Weighted cluster bounds for the extended Hubbard model on the square lattice at n = 1

Spin-½ electrons move on an infinite two-dimensional lattice. The bond vectors, in the lattice basis, are (1,0), (0,1). Each site has four bonds.

  H = Σ_bonds [−t T_ij + V q_i q_j] + Σ_sites (U/2) q_i²,

with T_ij = Σ_σ (c†_iσ c_jσ + h.c.) and q_i = n_i − 1. Here t = 1, V = 1.5 and U = 16. There is n = 1 electron per site, and e is the ground-state energy per site. How well do clusters of 2 to 8 sites bound e from below?

Bounds are rounded outwards (lower ones down, upper ones up), and levels are rounded down unless marked “about”; a tiny safety margin can shift even round values. Unless stated otherwise, gaps and percentages come from the printed numbers.

Single bonds. Sharing each site's terms equally among its bonds writes H as a sum of two-site operators h.
  2 per cell: h = −T_12 + 1.5 q_1 q_2 + 2(q_1² + q_2²). Its covalent and even ionic singlets form [[0, −2], [−2, 2.5]]. With N = 0 to 4 electrons the lowest levels are 5.5, 1, 1.25 − 0.25√89 ≥ −1.1085, 1 and 5.5.
The minima add, so e ≥ 2 × (−1.1085) = −2.2170.

Upper bounds come from trial states. Uncorrelated sites, filled at random so as to minimize just the on-site terms, have energy 0. A Hartree–Fock state in a doubled cell (local spins up to 0.48, hardly any net spin) gives e ≤ −0.2689. Separate strips holding 7/8 of the bonds, in matrix-product states of bond dimension 120, give e ≤ −0.2761. A gap is the distance from a lower bound to −0.2761, relative to the energy 0.2761 gained over the uncorrelated sites.

Anderson's clusters. Averaging a ground state over the lattice's symmetries keeps its energy and gives equivalent terms equal means. So if a cluster operator h has the same total coefficient, for each type of term, as one cell of H, then e = ⟨h⟩, which is at least the lowest level λ of h over all sectors of particle number and Sᶻ. Particle–hole symmetry makes a chemical potential unnecessary. A cluster's means refer to the lowest state of h, or to a mixture if there are several. The table gives the lower bound on e when each total is shared equally, and when the shares are optimized. Sites are named by position, so 10 is the site at (1,0).
row | sites | shape | bonds | largest sector | equal weights | optimized | gap | seconds
(a) | 00 01 10 | path | 2 | 9 | −1.2542 | −1.0001 | 262% | <0.1
(b) | 00 01 10 11 | 4-ring | 4 | 36 | −0.7684 | −0.7684 | 178% | <0.1
(c) | 00 01 02 11 | star | 3 | 36 | −0.9811 | −0.6347 | 130% | <0.1
(d) | 00 01 02 10 11 | 4-ring, one dangling site | 5 | 100 | −0.7334 | −0.5689 | 106% | 0.2
(e) | 01 10 11 12 21 | star | 4 | 100 | −0.8526 | −0.4625 | 68% | <0.1
(f) | 00 01 02 10 11 12 | two 4-rings | 7 | 400 | −0.6287 | −0.5212 | 89% | 0.3
(g) | 01 02 10 11 12 21 | 4-ring, two dangling sites | 6 | 400 | −0.7025 | −0.4373 | 58% | 0.5
(h) | 00 01 02 10 11 12 21 | two 4-rings, one dangling site | 8 | 1225 | −0.6206 | −0.4181 | 51% | 2
(i) | 00 01 02 10 11 12 20 21 | three 4-rings | 10 | 4900 | −0.5699 | −0.4032 | 46% | 11
(j) | 01 02 10 11 12 13 21 22 | two 4-rings, two dangling sites | 9 | 4900 | −0.6381 | −0.3905 | 41% | 4
With equal weights (e) and (j) each lose to some smaller cluster. Optimized, (d) with 5 sites beats every equal-weight row. At equal size, optimized (c) beats (b), (e) beats (d), (g) beats (f) and (j) beats (i) despite having fewer bonds.

Number the sites as listed, from 1. Row (a) has bonds 12 13. Its optimized weights round to
  h = −2(T_12 + T_13)/2 + 7 q_1² + (q_2² + q_3²)/2 + 3(q_1 q_2 + q_1 q_3)/2.
With 0, 1, 2, … electrons the lowest levels are about 11.00, 0.76, −0.69, −1.000, −0.69, 0.76, 11.00. The proved minimum gives e ≥ −1.0001.

Row (e) has bonds 13 23 34 35. Its optimized weights round to
  h = −2(T_13 + T_23 + T_34 + T_35)/4 + 1.08(q_1² + q_2² + q_4² + q_5²)/4 + 6.92 q_3² + 3(q_1 q_3 + q_2 q_3 + q_3 q_4 + q_3 q_5)/4.
The levels are about 11.00, 0.97, 0.17, −0.03, −0.25, −0.462, −0.25, −0.03, 0.17, 0.97, 11.00. The proved minimum gives e ≥ −0.4625.

Row (g) has bonds 12 14 25 34 45 46. Its optimized weights round to
  h = −0.22(T_12 + T_25)/2 − 1.04(T_14 + T_45)/2 − 0.74(T_34 + T_46)/2 + 1.13(q_1² + q_5²)/2 + 0.04 q_2² + 0.35(q_3² + q_6²)/2 + 6.48 q_4² − 1.1(q_1 q_2 + q_2 q_5)/2 + 0.85(q_1 q_4 + q_4 q_5)/2 + 3.25(q_3 q_4 + q_4 q_6)/2.
The levels are about 11.00, 0.34, −0.36, −0.38, −0.433, −0.404, −0.437, −0.404, −0.433, −0.38, −0.36, 0.34, 11.00. The proved minimum gives e ≥ −0.4373.

Row (j) has bonds 12 14 25 34 45 47 56 58 78. In its certificate, h is the sum over rows of the coefficient times the average of the operators.
operators | equal share | mean at equal shares (uncertified) | optimized coefficient, rounded
T_ij, total −2:
  T_12, T_78 | 2/9 | 0.79 | −0.1
  T_14, T_25, T_47, T_58 | 4/9 | 0.45 | −0.97
  T_34, T_56 | 2/9 | 0.77 | −0.33
  T_45 | 1/9 | 0.36 | −0.6
q_i², total 8:
  q_1², q_2², q_7², q_8² | 1/2 | 0.08 | 0.79
  q_3², q_6² | 1/4 | 0.05 | 0.03
  q_4², q_5² | 1/4 | 0.12 | 7.18
q_i q_j, total 3:
  q_1 q_2, q_7 q_8 | 2/9 | −0.05 | −0.3
  q_1 q_4, q_2 q_5, q_4 q_7, q_5 q_8 | 4/9 | −0.03 | 1.87
  q_3 q_4, q_5 q_6 | 2/9 | −0.05 | 2.12
  q_4 q_5 | 1/9 | −0.02 | −0.69
The levels are about 11.00, 5.48, 0.28, 0.08, −0.14, −0.24, −0.365, −0.377, −0.390, −0.377, −0.365, −0.24, −0.14, 0.08, 0.28, 5.48, 11.00. The proved minimum gives e ≥ −0.3905. Equal weights let ⟨T_12⟩ exceed ⟨T_45⟩ by 0.43, and the optimum brings both to about 0.40.

Reweighting (j) gains 0.2476, or 68% of its gap at equal weights. By the unrounded bounds of separate runs, reweighting only q_i² gives 29% of that gain, only T_ij gives 10% and only q_i q_j gives 5%. Reweighting all but q_i² gives 12%, all but T_ij gives 79% and all but q_i q_j gives 98%.

The gap 0.1144 of (j) splits among the terms of H by the difference of their uncertified means:
term | coefficient per site | mean in the bound | in the best trial state | part of the gap
T_ij | −2 | 0.3990 | 0.2648 | 0.268
q_i² | 8 | 0.0561 | 0.0348 | −0.170
q_i q_j | 3 | −0.0137 | −0.0085 | 0.016

Result: −0.3905 ≤ e ≤ −0.2761, a gap of 41%. The lower bound comes from row (j), as worked above. The best mean-field energy found, −0.2689, is too high by 0.0072 to 0.1216.